# A lower bound from separate bonds, with squares for the couplings between them: one S–H σ bond and one S–O σ bond of hydrogen thioperoxide with its S–H4 bond stretched to 1.55 Å

Hydrogen thioperoxide (H₂OS, SMILES OS), with its S–H4 bond stretched from 1.35 to 1.55 Å. Bond lengths in Å: O–S 1.66. We keep 4 electrons in 4 atom-centred combinations of RHF/6-31G* orbitals, and freeze the other 22. They are 1 = sp(O→S), 2 = sp(S→O), 3 = sp(S→H4), 4 = s(H4). Only the Coulomb integrals (pp|qq) and the larger exchange integrals (pq|pq) are kept, and the mean field of the others is included in h.

H = Σ h_pq E_pq + ½ Σ (pq|rs) (E_pq E_rs − δ_qr E_ps), where E_pq = a†_p↑ a_q↑ + a†_p↓ a_q↓. It is defined by these rounded integrals, in units of 10 millihartree, with h_pq = h_qp and (pq|rs) = (qp|rs) = (rs|pq). Any others are zero.
h11 = −201, h22 = −166, h33 = −164, h44 = −142, h12 = −34, h13 = −7, h23 = −4, h24 = −3, h34 = −24
(11|11) = 96, (11|22) = 44, (11|33) = 33, (11|44) = 24, (22|22) = 56, (22|33) = 48, (22|44) = 29, (33|33) = 58, (33|44) = 38, (44|44) = 74
(23|23) = 4

Proved bounds are rounded outwards, the gaps between them come from the printed numbers, and a number after “at most” is rounded up. Means, estimates and other approximate numbers below are rounded one at a time, so a list of them can miss its exact total in the last digit, and one that shows as zero may just be small. The bounds and gains that are used to compare choices come from unrounded coefficients, so a proof with rounded ones can differ from them. Choices that are combined are tuned again together, so their gains do not simply add.

The aim is to bound the lowest energy E of 4 electrons from below, while solving nothing larger than two orbitals. Write E12 for E_pq with p = 1 and q = 2, n1 = E11, T12 = E12 + E21, d1 = n1 (n1 − 1)/2 for double occupation, and |X|² = X†X.

An exchange integral K = (pq|pq) contributes −½ K n_p n_q − 2K S_p·S_q + K P_pq to H, where S_p is the spin in orbital p and P_pq = (E_pq² + E_qp²)/2 moves a pair. Between fragments, count its first term as part of the Coulomb repulsion.

## Choosing the fragments

Keep together pairs of orbitals that form bonds in the Hartree–Fock state, and give each fragment the number of electrons that it has there, rounded:
A: orbitals 1 and 2, joined by h12 = −34, with two electrons
B: orbitals 3 and 4, joined by h34 = −24, with two electrons
Solving each bond in the mean field of the rest gives occupations near m = (1.3, 0.7, 1.1, 0.9). The potential that these put on each orbital from the other fragments is (57.9, 76.7, 75.1, 51.5). Measure each fragment's excess of electrons Q, and each bond's dipole D, from them:
QA = n1 + n2 − 2, QB = n3 + n4 − 2
DA = (n1 − n2)/2 − 0.3, DB = (n3 − n4)/2 − 0.1

Then, with the mean field's double counting as the constant,
H = −128.96 + HA + HB + W − 7 T13 − 4 T23 − 3 T24 − 8 S2·S3 + 4 P23
HA = −143.1 n1 − 89.3 n2 + 96 d1 + 56 d2 + 44 n1 n2 − 34 T12
HB = −88.9 n3 − 90.5 n4 + 58 d3 + 74 d4 + 38 n3 n4 − 24 T34
W = 33 QA QB + 13 QA DB − 9 QB DA − 8 DA DB

## A trial state

Each bond's lowest singlet comes from a 3 × 3 matrix. With the electrons created in the order of their orbitals, up before down, the fragments' states are close to
φA = 50|20⟩ + 42|↑↓⟩ − 42|↓↑⟩ + 23|02⟩, with ⟨HA⟩ ≈ −247.37 and ⟨DA²⟩ ≈ 0.37
φB = 41|20⟩ + 50|↑↓⟩ − 50|↓↑⟩ + 34|02⟩, with ⟨HB⟩ ≈ −177.63 and ⟨DB²⟩ ≈ 0.36
From the unrounded means, their product Φ has an energy of about −553.96. Mixing in a little of what the couplings do to it, in amounts that are tuned numerically with the whole of H, gives
ψ = (1 + 0.05 DA DB + 0.02 E23 + 0.03 E24 + 0.05 E31 + 0.06 E32 + 0.01 E41) Φ
and summing exactly over its determinants shows that E ≤ −554.46.

## A first bound

Each T lies between −2 and 2, so the hops between fragments contribute at least −28. Each P_pq − 2 S_p·S_q is at least −1, as its two parts act on different occupations, so the exchange contributes at least −4. W has only cross terms, and since 2xy ≥ −x² − y², it becomes a sum of squares once enough of each Q² and D² is added. What is added is subtracted from that fragment's Hamiltonian. The amounts are tuned numerically. A Q² costs nothing so long as the fragment still prefers its own number of electrons, but a D² costs its mean value, so the tuning keeps those small.

Completing squares exactly, with the last Q eliminated, confirms that
W + 40.6 QA² + 31.7 QB² + 5.3 DA² + 5.9 DB² ≥ 0.
Subtract from each fragment's Hamiltonian all the terms that were added for it to complete squares, and also μQ, with μ = −26, which changes nothing as the Q add up to zero. Its lowest levels with each number of electrons, rounded down, are then these.

| fragment | 0 | 1 | 2 | 3 | 4 |
| --- | --- | --- | --- | --- | --- |
| A | −214.88 | −226.99 | −249.37 | −235.42 | −247.68 |
| B | −178.86 | −172.98 | −179.84 | −159.23 | −149.66 |

Adding the lowest of each gives E ≥ −128.96 − 28 − 4 − 249.37 − 179.84 = −590.17.

The lower bound is at most 35.71 below the upper bound. Evaluating each nonnegative part in ψ shows where that slack lies.

| part | slack |
| --- | --- |
| the bound on the hops | 27.11 |
| the bound on the exchange | 4.01 |
| the quadratic form | 4.19 |
| fragment A, above its lowest level | 0.18 |
| fragment B, above its lowest level | 0.21 |
| rounding of the total and of the rows above | 0.01 |

## What to improve

The couplings lower the energy from Φ to ψ by only about 0.50, as they act at second order, while this bound pays for them at first order. The cure is to use squares whose large part gives zero on Φ.

For the hops, it may help to use each bond's bonding and antibonding orbitals, which are nearly full and nearly empty unless the bond is stretched. Name them after the bond, with a star for antibonding. Before normalizing, simple ones are
A = (4, 3) and A* = (3, −4) on orbitals 1 and 2, with ⟨nA*⟩ ≈ 0.02 in φA
B = (1, 1) and B* = (1, −1) on orbitals 3 and 4, with ⟨nB*⟩ ≈ 0.04 in φB
Between the normalized orbitals, the hops are
−(49/√50) T(A, B) − (31/√50) T(A, B*) + (7/√50) T(A*, B) − (17/√50) T(A*, B*)

With the best coefficients, better squares would gain this much (computed, not proved).

| better squares for | gain |
| --- | --- |
| the hops as they stand | 15.38 |
| the hops in terms of bonding and antibonding orbitals | 25.76 |
| the exchange | 3.39 |
| the dipoles | 3.88 |

Combined with the exchange and the dipoles, the two ways of treating the hops would gain about 24.95 and 33.49 in all, when tuned together. Treat the hops in terms of bonding and antibonding orbitals, the exchange and the dipoles.

Besides rounding, two things can make a proof fall short: its tuning leaves safety margins, and it doesn't split a coupling between two fragments if either unrounded part would be under a fifth of it.

## Squares for the hops that Pauli's principle blocks

A hop τ T between two nearly full orbitals p and q can hardly act. Summing over spin, |α a_p† − τ a_q†|²/α = τ T_pq + α (2 − n_p) + (τ²/α)(2 − n_q), in which both new terms nearly vanish on Φ. Between two nearly empty orbitals, use |α a_p + τ a_q|²/α in the same way. With α tuned, and rounding up,
−(49/√50) T(A, B) + 8.84(2 − nA) + 5.44(2 − nB) ≥ 0
−(17/√50) T(A*, B*) + 3.06 nA* + 1.89 nB* ≥ 0

## Squares for the charge transfer

Let [Q > 0] and [Q < 0] project on too many and too few electrons in the fragment of orbital p. Removing an electron from p either starts from Q > 0 or ends at Q < 0, so, summing over spin,
|α a_p [Q > 0] + τ a_q|²/α + |α′ a_p† [Q < 0] − τ a_q†|²/α′ = τ T_pq + α n_p [Q > 0] + (τ²/α) n_q + α′ (2 − n_p) [Q < 0] + (τ²/α′)(2 − n_q).
The terms with α and α′ act only on ionized fragments, whose levels have room to come down. A hop's coefficient can be split into a part τ for each of its ends, to use the room in both fragments. With tuned values, and rounding up,
−(19/√50) T(A, B*) + 5.1 nA [QA > 0] + 1.42 nB* + 27(2 − nA) [QA < 0] + 0.27(2 − nB*) ≥ 0
−(12/√50) T(A, B*) + 17 nB* [QB > 0] + 0.17 nA + 2.5(2 − nB*) [QB < 0] + 1.16(2 − nA) ≥ 0
(7/√50) T(A*, B) + 1.6 nB [QB > 0] + 0.62 nA* + 12(2 − nB) [QB < 0] + 0.09(2 − nA*) ≥ 0

## Squares for the exchange

The spin S_p of one orbital in a bond turns the bond's singlet into its triplet. So does the anti-Hermitian spin current S_pq − S_qp, where S_pq = ½ a_p† σ a_q with σ the Pauli matrices. A combination Y of the two annihilates the singlet if, apart from its sign, the current's coefficient is the covalent amplitude divided by the sum of the ionic ones. Rounding that gives
Y2 = S2 + 0.58(S12 − S21)
Y3 = S3 − 0.67(S34 − S43)

For a spin S_r in another fragment, summing over components, |α Y_p + ½ τ S_r|²/α = τ S_p·S_r + α |Y_p|² + (τ²/4α) S_r², and α can grow until an excited level of p's fragment comes down to its ground state. With tuned values, and rounding up,
−6 S2·S3 + 21|Y2|² + 0.43 S3² ≥ 0
−2 S2·S3 + 6.4|Y3|² + 0.16 S2² ≥ 0

Removing a pair from orbital p, with b_p = a_p↓ a_p↑, either starts from Q > 0 in its fragment or ends at Q < −1. With brackets for the projectors on these, and e_p = 1 − n_p + d_p for an empty orbital, the squares |α b_p [Q > 0] + τ b_q|²/α + |α′ b_p† [Q < −1] + τ b_q†|²/α′ give, after rounding up,
3 P23 + 16 d2 [QA > 0] + 0.57 d3 + 38 e2 [QA < −1] + 0.24 e3 ≥ 0
P23 + 2.3 d3 [QB > 0] + 0.44 d2 + 21 e3 [QB < −1] + 0.05 e2 ≥ 0

## Squares for the dispersion

Give half of each product of two dipoles to each of its bonds. The terms of W with a dipole are then Σ D V, where the fields are
VA = −9 QB − 4 DB
VB = 13 QA − 4 DA
D doesn't vanish on a bond's state φ, but the anti-Hermitian current E_pq − E_qp excites φ in nearly the same way. So R = D + y (E_pq − E_qp) nearly annihilates it, when y minimizes the length of Rφ:
RA = DA − 0.39(E12 − E21), with ⟨|RA|²⟩ ≈ 0.003 in φA
RB = DB − 0.37(E34 − E43), with ⟨|RB|²⟩ ≈ 0.002 in φB
The current drops out of the cross term of the square w |R + V/2w|² = w |R|² + D V + V²/4w, because it commutes with V. That replaces D V by −V²/4w, a polarization energy, and subtracts w |R|² from the bond's Hamiltonian. So w can grow until that brings one of the bond's other levels down to φ. Tuning all the coefficients together gives w = 15.7 for A and w = 22.5 for B. What is left of W is its terms with two Q, which we call W′.

## The improved bound

Completing squares exactly, with the last Q eliminated, confirms that
W′ − VA²/62.8 − VB²/90 + 22.2 QA² + 18 QB² + 0.4 DA² + 0.5 DB² ≥ 0.
Subtract from each fragment's Hamiltonian all the terms that were added for it to complete squares, and also μQ, with μ = −21, which changes nothing as the Q add up to zero. Its lowest levels with each number of electrons, rounded down, are then these.

| fragment | 0 | 1 | 2 | 3 | 4 |
| --- | --- | --- | --- | --- | --- |
| A | −244.48 | −246.61 | −248.59 | −248.35 | −219.39 |
| B | −175.89 | −178.10 | −179.20 | −178.85 | −151.72 |

Adding the lowest of each gives E ≥ −128.96 − 248.59 − 179.2 = −556.75.

The lower bound is at most 2.29 below the upper bound. Evaluating each nonnegative part in ψ shows where that slack lies.

| part | slack |
| --- | --- |
| the squares for T(A, B) | 0.44 |
| the squares for T(A, B*) | 0.39 |
| the squares for T(A*, B) | 0.11 |
| the squares for T(A*, B*) | 0.15 |
| the squares for S2·S3 | 0.30 |
| the squares for P23 | 0.24 |
| the square with RA | 0.11 |
| the square with RB | 0.06 |
| the quadratic form | 0.19 |
| fragment A, above its lowest level | 0.19 |
| fragment B, above its lowest level | 0.11 |

## Result

So −556.75 ≤ E ≤ −554.46 is proved for this Hamiltonian. The window is 2.29 wide (about 23 millihartree). Diagonalizing in floating point gives E ≈ −554.54, which isn't part of the proof.

# The same method for one S–H σ bond and one S–O σ bond of hydrogen thioperoxide with its S–H4 bond stretched to 1.85 Å

Hydrogen thioperoxide (H₂OS, SMILES OS), with its S–H4 bond stretched from 1.35 to 1.85 Å. Bond lengths in Å: O–S 1.66. We keep 4 electrons in 4 atom-centred combinations of RHF/6-31G* orbitals, and freeze the other 22. They are 1 = sp(O→S), 2 = sp(S→O), 3 = p(S→H4), 4 = s(H4). Only the Coulomb integrals (pp|qq) and the larger exchange integrals (pq|pq) are kept, and the mean field of the others is included in h.

H = Σ h_pq E_pq + ½ Σ (pq|rs) (E_pq E_rs − δ_qr E_ps), where E_pq = a†_p↑ a_q↑ + a†_p↓ a_q↓. It is defined by these rounded integrals, in units of 10 millihartree, with h_pq = h_qp and (pq|rs) = (qp|rs) = (rs|pq). Any others are zero.
h11 = −200, h22 = −162, h33 = −154, h44 = −131, h12 = −34, h13 = −5, h23 = −3, h24 = −2, h34 = −16
(11|11) = 96, (11|22) = 44, (11|33) = 33, (11|44) = 22, (22|22) = 56, (22|33) = 46, (22|44) = 26, (33|33) = 53, (33|44) = 32, (44|44) = 69
(23|23) = 4

The aim is to bound the lowest energy E of 4 electrons from below, while solving nothing larger than two orbitals.

## Choosing the fragments

Keep together pairs of orbitals that form bonds in the Hartree–Fock state, and give each fragment the number of electrons that it has there, rounded:
A: orbitals 1 and 2, joined by h12 = −34, with two electrons
B: orbitals 3 and 4, joined by h34 = −16, with two electrons
Solving each bond in the mean field of the rest gives occupations near m = (1.3, 0.7, 1, 1). The potential that these put on each orbital from the other fragments is (55, 70, 73.7, 46.8). Measure each fragment's excess of electrons Q, and each bond's dipole D, from them:
QA = n1 + n2 − 2, QB = n3 + n4 − 2
DA = (n1 − n2)/2 − 0.3, DB = (n3 − n4)/2

Then, with the mean field's double counting as the constant,
H = −120.5 + HA + HB + W − 5 T13 − 3 T23 − 2 T24 − 8 S2·S3 + 4 P23
HA = −145 n1 − 92 n2 + 96 d1 + 56 d2 + 44 n1 n2 − 34 T12
HB = −80.3 n3 − 84.2 n4 + 53 d3 + 69 d4 + 32 n3 n4 − 16 T34
W = 31.25 QA QB + 14.5 QA DB − 7.5 QB DA − 7 DA DB

## A trial state

Each bond's lowest singlet comes from a 3 × 3 matrix. With the electrons created in the order of their orbitals, up before down, the fragments' states are close to
φA = 50|20⟩ + 42|↑↓⟩ − 42|↓↑⟩ + 23|02⟩, with ⟨HA⟩ ≈ −251.73 and ⟨DA²⟩ ≈ 0.37
φB = 35|20⟩ + 50|↑↓⟩ − 50|↓↑⟩ + 30|02⟩, with ⟨HB⟩ ≈ −153.23 and ⟨DB²⟩ ≈ 0.30
From the unrounded means, their product Φ has an energy of about −525.46. Mixing in a little of what the couplings do to it, in amounts that are tuned numerically with the whole of H, gives
ψ = (1 + 0.05 DA DB + 0.02 E24 + 0.04 E31 + 0.06 E32 + 0.01 E41) Φ
and summing exactly over its determinants shows that E ≤ −525.80.

## A first bound

Each T lies between −2 and 2, so the hops between fragments contribute at least −20. Each P_pq − 2 S_p·S_q is at least −1, as its two parts act on different occupations, so the exchange contributes at least −4.

Completing squares exactly, with the last Q eliminated, confirms that
W + 39.7 QA² + 25.2 QB² + 4.5 DA² + 6.2 DB² ≥ 0.
Subtract from each fragment's Hamiltonian all the terms that were added for it to complete squares, and also μQ, with μ = −27, which changes nothing as the Q add up to zero. Its lowest levels with each number of electrons, rounded down, are then these.

| fragment | 0 | 1 | 2 | 3 | 4 |
| --- | --- | --- | --- | --- | --- |
| A | −213.21 | −229.03 | −253.43 | −240.12 | −251.21 |
| B | −154.80 | −152.12 | −155.20 | −138.61 | −125.80 |

Adding the lowest of each gives E ≥ −120.5 − 20 − 4 − 253.43 − 155.2 = −553.13.

The lower bound is at most 27.33 below the upper bound.

| part | slack |
| --- | --- |
| the bound on the hops | 19.43 |
| the bound on the exchange | 4.00 |
| the quadratic form | 3.55 |
| fragment A, above its lowest level | 0.14 |
| fragment B, above its lowest level | 0.19 |
| rounding of the total and of the rows above | 0.02 |

## What to improve

The couplings lower the energy from Φ to ψ by only about 0.34, as they act at second order, while this bound pays for them at first order.

For the hops, it may help to use each bond's bonding and antibonding orbitals, which are nearly full and nearly empty unless the bond is stretched. Before normalizing, simple ones are
A = (4, 3) and A* = (3, −4) on orbitals 1 and 2, with ⟨nA*⟩ ≈ 0.02 in φA
B = (1, 1) and B* = (1, −1) on orbitals 3 and 4, with ⟨nB*⟩ ≈ 0.09 in φB
Between the normalized orbitals, the hops are
−(35/√50) T(A, B) − (23/√50) T(A, B*) + (5/√50) T(A*, B) − (11/√50) T(A*, B*)

With the best coefficients, better squares would gain this much (computed, not proved).

| better squares for | gain |
| --- | --- |
| the hops as they stand | 11.72 |
| the hops in terms of bonding and antibonding orbitals | 18.29 |
| the exchange | 3.36 |
| the dipoles | 3.32 |

Combined with the exchange and the dipoles, the two ways of treating the hops would gain about 19.89 and 25.24 in all, when tuned together. Treat the hops in terms of bonding and antibonding orbitals, the exchange and the dipoles.

## Squares for the hops that Pauli's principle blocks

With α tuned, and rounding up,
−(35/√50) T(A, B) + 8.2(2 − nA) + 2.99(2 − nB) ≥ 0
−(11/√50) T(A*, B*) + 2.4 nA* + 1.01 nB* ≥ 0

## Squares for the charge transfer

With tuned values, and rounding up,
−(12/√50) T(A, B*) + 3.6 nA [QA > 0] + 0.8 nB* + 21(2 − nA) [QA < 0] + 0.14(2 − nB*) ≥ 0
−(11/√50) T(A, B*) + 17 nB* [QB > 0] + 0.15 nA + 2(2 − nB*) [QB < 0] + 1.21(2 − nA) ≥ 0
(5/√50) T(A*, B) + 1.3 nB [QB > 0] + 0.39 nA* + 7.6(2 − nB) [QB < 0] + 0.07(2 − nA*) ≥ 0

## Squares for the exchange

The spin S_p of one orbital in a bond turns the bond's singlet into its triplet. So does the anti-Hermitian spin current S_pq − S_qp, where S_pq = ½ a_p† σ a_q with σ the Pauli matrices. A combination Y of the two annihilates the singlet if, apart from its sign, the current's coefficient is the covalent amplitude divided by the sum of the ionic ones. Rounding that gives
Y2 = S2 + 0.58(S12 − S21)

With tuned values, and rounding up,
−8 S2·S3 + 28|Y2|² + 0.58 S3² ≥ 0

Removing a pair from orbital p, with b_p = a_p↓ a_p↑, either starts from Q > 0 in its fragment or ends at Q < −1. With brackets for the projectors on these, and e_p = 1 − n_p + d_p for an empty orbital, the squares |α b_p [Q > 0] + τ b_q|²/α + |α′ b_p† [Q < −1] + τ b_q†|²/α′ give
3 P23 + 17 d2 [QA > 0] + 0.53 d3 + 24 e2 [QA < −1] + 0.38 e3 ≥ 0
P23 + 2.6 d3 [QB > 0] + 0.39 d2 + 23 e3 [QB < −1] + 0.05 e2 ≥ 0

## Squares for the dispersion

The terms of W with a dipole are then Σ D V, where the fields are
VA = −7.5 QB − 3.5 DB
VB = 14.5 QA − 3.5 DA
D doesn't vanish on a bond's state φ, but the anti-Hermitian current E_pq − E_qp excites φ in nearly the same way. So R = D + y (E_pq − E_qp) nearly annihilates it, when y minimizes the length of Rφ:
RA = DA − 0.39(E12 − E21), with ⟨|RA|²⟩ ≈ 0.003 in φA
RB = DB − 0.32(E34 − E43), with ⟨|RB|²⟩ ≈ 0.003 in φB
Tuning all the coefficients together gives w = 13.9 for A and w = 16.3 for B.

## The improved bound

Completing squares exactly, with the last Q eliminated, confirms that
W′ − VA²/55.6 − VB²/65.2 + 27.5 QA² + 12.3 QB² + 0.5 DA² + 0.4 DB² ≥ 0.
Subtract from each fragment's Hamiltonian all the terms that were added for it to complete squares, and also μQ, with μ = −27, which changes nothing as the Q add up to zero. Its lowest levels with each number of electrons, rounded down, are then these.

| fragment | 0 | 1 | 2 | 3 | 4 |
| --- | --- | --- | --- | --- | --- |
| A | −250.31 | −251.91 | −252.79 | −252.52 | −233.77 |
| B | −152.04 | −153.78 | −154.66 | −153.83 | −117.55 |

Adding the lowest of each gives E ≥ −120.5 − 252.79 − 154.66 = −527.95.

The lower bound is at most 2.15 below the upper bound.

| part | slack |
| --- | --- |
| the squares for T(A, B) | 0.41 |
| the squares for T(A, B*) | 0.30 |
| the squares for T(A*, B) | 0.13 |
| the squares for T(A*, B*) | 0.13 |
| the squares for S2·S3 | 0.32 |
| the squares for P23 | 0.20 |
| the square with RA | 0.09 |
| the square with RB | 0.08 |
| the quadratic form | 0.18 |
| fragment A, above its lowest level | 0.15 |
| fragment B, above its lowest level | 0.15 |
| rounding of the total and of the rows above | 0.01 |

## Result

So −527.95 ≤ E ≤ −525.80 is proved for this Hamiltonian. The window is 2.15 wide (about 22 millihartree). Diagonalizing in floating point gives E ≈ −525.88, which isn't part of the proof.

# The same method for one S–H σ bond and one S–O σ bond of hydrogen thioperoxide with its S–H4 bond stretched to 2.60 Å

Hydrogen thioperoxide (H₂OS, SMILES OS), with its S–H4 bond stretched from 1.35 to 2.60 Å. Bond lengths in Å: O–S 1.66. We keep 4 electrons in 4 atom-centred combinations of RHF/6-31G* orbitals, and freeze the other 22. They are 1 = sp(O→S), 2 = sp(S→O), 3 = p(S→H4), 4 = s(H4). Only the Coulomb integrals (pp|qq) and the larger exchange integrals (pq|pq) are kept, and the mean field of the others is included in h.

H = Σ h_pq E_pq + ½ Σ (pq|rs) (E_pq E_rs − δ_qr E_ps), where E_pq = a†_p↑ a_q↑ + a†_p↓ a_q↓. It is defined by these rounded integrals, in units of 10 millihartree, with h_pq = h_qp and (pq|rs) = (qp|rs) = (rs|pq). Any others are zero.
h11 = −199, h22 = −154, h33 = −140, h44 = −111, h12 = −34, h13 = −2, h23 = −2, h34 = −6
(11|11) = 97, (11|22) = 44, (11|33) = 33, (11|44) = 19, (22|22) = 56, (22|33) = 44, (22|44) = 20, (33|33) = 47, (33|44) = 23, (44|44) = 62
(23|23) = 3

The aim is to bound the lowest energy E of 4 electrons from below, while solving nothing larger than two orbitals.

## Choosing the fragments

Keep together pairs of orbitals that form bonds in the Hartree–Fock state, and give each fragment the number of electrons that it has there, rounded:
A: orbitals 1 and 2, joined by h12 = −34, with two electrons
B: orbitals 3 and 4, joined by h34 = −6, with two electrons
Solving each bond in the mean field of the rest gives occupations near m = (1.3, 0.7, 1, 1). The potential that these put on each orbital from the other fragments is (52, 62.5, 72.65, 38.7). Measure each fragment's excess of electrons Q, and each bond's dipole D, from them:
QA = n1 + n2 − 2, QB = n3 + n4 − 2
DA = (n1 − n2)/2 − 0.3, DB = (n3 − n4)/2

Then, with the mean field's double counting as the constant,
H = −111.35 + HA + HB + W − 2 T13 − 2 T23 − 6 S2·S3 + 3 P23
HA = −147 n1 − 91.5 n2 + 97 d1 + 56 d2 + 44 n1 n2 − 34 T12
HB = −67.35 n3 − 72.3 n4 + 47 d3 + 62 d4 + 23 n3 n4 − 6 T34
W = 28.625 QA QB + 18.25 QA DB − 5.25 QB DA − 8.5 DA DB

## A trial state

Each bond's lowest singlet comes from a 3 × 3 matrix. With the electrons created in the order of their orbitals, up before down, the fragments' states are close to
φA = 50|20⟩ + 42|↑↓⟩ − 42|↓↑⟩ + 22|02⟩, with ⟨HA⟩ ≈ −253.60 and ⟨DA²⟩ ≈ 0.36
φB = 18|20⟩ + 50|↑↓⟩ − 50|↓↑⟩ + 16|02⟩, with ⟨HB⟩ ≈ −120.72 and ⟨DB²⟩ ≈ 0.10
From the unrounded means, their product Φ has an energy of about −485.67. Mixing in a little of what the couplings do to it, in amounts that are tuned numerically with the whole of H, gives
ψ = (1 + 0.05 DA DB + 0.02 E31 + 0.04 E32) Φ
and summing exactly over its determinants shows that E ≤ −485.81.

## A first bound

Each T lies between −2 and 2, so the hops between fragments contribute at least −8. Each P_pq − 2 S_p·S_q is at least −1, as its two parts act on different occupations, so the exchange contributes at least −3.

Completing squares exactly, with the last Q eliminated, confirms that
W + 37.9 QA² + 18.6 QB² + 3.8 DA² + 10.6 DB² ≥ 0.
Subtract from each fragment's Hamiltonian all the terms that were added for it to complete squares, and also μQ, with μ = −23, which changes nothing as the Q add up to zero. Its lowest levels with each number of electrons, rounded down, are then these.

| fragment | 0 | 1 | 2 | 3 | 4 |
| --- | --- | --- | --- | --- | --- |
| A | −197.95 | −224.62 | −255.03 | −243.99 | −253.95 |
| B | −120.40 | −120.57 | −122.16 | −115.06 | −106.70 |

Adding the lowest of each gives E ≥ −111.35 − 8 − 3 − 255.03 − 122.16 = −499.54.

The lower bound is at most 13.73 below the upper bound.

| part | slack |
| --- | --- |
| the bound on the hops | 7.78 |
| the bound on the exchange | 3.00 |
| the quadratic form | 2.48 |
| fragment A, above its lowest level | 0.11 |
| fragment B, above its lowest level | 0.35 |
| rounding of the total and of the rows above | 0.01 |

## What to improve

The couplings lower the energy from Φ to ψ by only about 0.14, as they act at second order, while this bound pays for them at first order.

For the hops, it may help to use each bond's bonding and antibonding orbitals, which are nearly full and nearly empty unless the bond is stretched. Before normalizing, simple ones are
A = (4, 3) and A* = (3, −4) on orbitals 1 and 2, with ⟨nA*⟩ ≈ 0.02 in φA
B = (1, 1) and B* = (1, −1) on orbitals 3 and 4, with ⟨nB*⟩ ≈ 0.39 in φB
Between the normalized orbitals, the hops are
−(14/√50) T(A, B) − (14/√50) T(A, B*) + (2/√50) T(A*, B) + (2/√50) T(A*, B*)

With the best coefficients, better squares would gain this much (computed, not proved).

| better squares for | gain |
| --- | --- |
| the hops as they stand | 5.84 |
| the hops in terms of bonding and antibonding orbitals | 7.07 |
| the exchange | 2.61 |
| the dipoles | 2.55 |

Combined with the exchange and the dipoles, the two ways of treating the hops would gain about 11.46 and 12.35 in all, when tuned together. Treat the hops in terms of bonding and antibonding orbitals, the exchange and the dipoles.

## Squares for the hops that Pauli's principle blocks

With α tuned, and rounding up,
−(14/√50) T(A, B) + 6.7(2 − nA) + 0.59(2 − nB) ≥ 0
(2/√50) T(A*, B*) + 0.89 nA* + 0.09 nB* ≥ 0

Bond B doesn't fit that premise well: 2 − nB and nB* both have a mean of about 0.39 in Φ, so its terms don't nearly vanish, and its squares, though still valid, can leave more slack.

## Squares for the charge transfer

With tuned values, and rounding up,
−(4/√50) T(A, B*) + 2.4 nA [QA > 0] + 0.14 nB* + 9.3(2 − nA) [QA < 0] + 0.04(2 − nB*) ≥ 0
−(10/√50) T(A, B*) + 16 nB* [QB > 0] + 0.13 nA + 1.7(2 − nB*) [QB < 0] + 1.18(2 − nA) ≥ 0
(2/√50) T(A*, B) + 3.2 nA* [QA > 0] + 0.03 nB + 2.1(2 − nA*) [QA < 0] + 0.04(2 − nB) ≥ 0

## Squares for the exchange

The spin S_p of one orbital in a bond turns the bond's singlet into its triplet. So does the anti-Hermitian spin current S_pq − S_qp, where S_pq = ½ a_p† σ a_q with σ the Pauli matrices. A combination Y of the two annihilates the singlet if, apart from its sign, the current's coefficient is the covalent amplitude divided by the sum of the ionic ones. Rounding that gives
Y2 = S2 + 0.58(S12 − S21)

With tuned values, and rounding up,
−6 S2·S3 + 31|Y2|² + 0.3 S3² ≥ 0

Removing a pair from orbital p, with b_p = a_p↓ a_p↑, either starts from Q > 0 in its fragment or ends at Q < −1. With brackets for the projectors on these, and e_p = 1 − n_p + d_p for an empty orbital, the squares |α b_p [Q > 0] + τ b_q|²/α + |α′ b_p† [Q < −1] + τ b_q†|²/α′ give
3 P23 + 15 d2 [QA > 0] + 0.6 d3 + 13 e2 [QA < −1] + 0.7 e3 ≥ 0

## Squares for the dispersion

The terms of W with a dipole are then Σ D V, where the fields are
VA = −5.25 QB − 4.25 DB
VB = 18.25 QA − 4.25 DA
D doesn't vanish on a bond's state φ, but the anti-Hermitian current E_pq − E_qp excites φ in nearly the same way. So R = D + y (E_pq − E_qp) nearly annihilates it, when y minimizes the length of Rφ:
RA = DA − 0.39(E12 − E21), with ⟨|RA|²⟩ ≈ 0.004 in φA
RB = DB − 0.17(E34 − E43), with ⟨|RB|²⟩ ≈ 0.000 in φB
Tuning all the coefficients together gives w = 12.5 for A and w = 22.2 for B.

## The improved bound

Completing squares exactly, with the last Q eliminated, confirms that
W′ − VA²/50 − VB²/88.8 + 33.4 QA² + 4.1 QB² + 0.5 DA² + 0.6 DB² ≥ 0.
Subtract from each fragment's Hamiltonian all the terms that were added for it to complete squares, and also μQ, with μ = −33, which changes nothing as the Q add up to zero. Its lowest levels with each number of electrons, rounded down, are then these.

| fragment | 0 | 1 | 2 | 3 | 4 |
| --- | --- | --- | --- | --- | --- |
| A | −252.33 | −253.69 | −254.31 | −253.49 | −245.01 |
| B | −87.84 | −121.23 | −121.56 | −119.64 | −61.82 |

Adding the lowest of each gives E ≥ −111.35 − 254.31 − 121.56 = −487.22.

The lower bound is at most 1.41 below the upper bound.

| part | slack |
| --- | --- |
| the squares for T(A, B) | 0.35 |
| the squares for T(A, B*) | 0.27 |
| the squares for T(A*, B) | 0.07 |
| the squares for T(A*, B*) | 0.06 |
| the squares for S2·S3 | 0.21 |
| the squares for P23 | 0.07 |
| the square with RA | 0.08 |
| the square with RB | 0.07 |
| the quadratic form | 0.14 |
| fragment A, above its lowest level | 0.04 |
| fragment B, above its lowest level | 0.07 |
| rounding of the total and of the rows above | −0.02 |

## Result

So −487.22 ≤ E ≤ −485.81 is proved for this Hamiltonian. The window is 1.41 wide (about 14 millihartree). Diagonalizing in floating point gives E ≈ −485.88, which isn't part of the proof.